Proving the ground-state spin of a seven-site cluster with 13 bonds as a site energy varies

The seven sites have one orbital each, and the 13 bonds are 1–2–…–7, 1–3, 1–4, 2–4, 2–5, 2–6, 4–6 and 5–7. The Hamiltonian is H = −t Σ hᵢⱼ + Σ εᵢnᵢ + U Σ nᵢ↑nᵢ↓, where hᵢⱼ = Σσ (c†ᵢσ cⱼσ + h.c.) hops along a bond. Here t = 1 and U = 4, so energies are in units of t. The site energy εᵢ is 3 on site 7, and 0 elsewhere.

Let H(λ) be this Hamiltonian with the energy of sites 1 and 3 lowered by λ. E(S) is the finite model's lowest energy with four electrons and total spin S. Which spin is lowest at each point of 3 ≤ λ ≤ 6?

Lower bounds are rounded down, intervals where the spin is proved are rounded inwards, and those that contain a crossing outwards. Percentages come from the printed intervals.

Values on a grid prove nothing in between, but each E is a minimum of functions linear in λ, and so is concave. It therefore lies above the chord through any two lower bounds, between their points, and below the straight line ⟨H(λ)⟩ of any one trial state, whose slope is that state's occupation of the shifted sites, with a minus sign. The lower bounds below come from verified Cholesky factorizations (the numbers of multiplets are 196 for S = 0 and 210 for S = 1; 0.09 s in all), and the lines from the lowest state at each point, rounded upwards.

λ | E(0) ≥ | line above E(0) | E(1) ≥ | line above E(1) | other spins ≥
3 | −13.4115 | −7.9035 − 1.8359λ | −12.8346 | −6.4215 − 2.1376λ | −8.6343
4.5 | −16.2455 | −7.5091 − 1.9414λ | −16.1900 | −5.6214 − 2.3485λ | −11.5578
4.7 | −16.6354 | −7.4326 − 1.958λ | −16.6630 | −5.4704 − 2.3813λ | −11.9575
6 | −19.4612 | −2.9459 − 2.7525λ | −19.8970 | −4.3627 − 2.589λ | −14.5559

The lines above E(0) from λ = 3 and 4.5 meet at λ ≈ 3.73839, at a height of −14.7668. The nearest rival chord, under E(1), is at −14.4863 there and clears both ends too, so S = 0 on that whole interval. Between λ = 4.5 and 4.7, the chord under E(1) minus the line −7.5091 − 1.9414λ above E(0) goes from 0.0554 to −0.02932, which gives S = 0 from 4.5 up to 4.630. Between λ = 4.7 and 4.5, the chord under E(0) minus the line −5.4704 − 2.3813λ above E(1) goes from 0.02711 to −0.05925, which gives S = 1 from 4.7 down to 4.6373. The points were chosen one at a time, each near the middle of a long stretch that was still open. Using every interval's chords and the lines from its two ends, they decide this much:

point added | proved | share of the range left open
3 and 6 | S = 0 on (3, 4.11); S = 1 on (5.24, 6) | 38%
4.5 | S = 0 on (3, 4.6); S = 1 on (4.78, 6) | 6.0%
4.7 | S = 0 on (3, 4.6316); S = 1 on (4.6373, 6) | 0.19%

The singlet and the triplet cross somewhere in 4.6316 ≤ λ ≤ 4.6373. At λ = 4.7 their lines' slopes are −1.958 and −2.3813, so raising λ favours the triplet.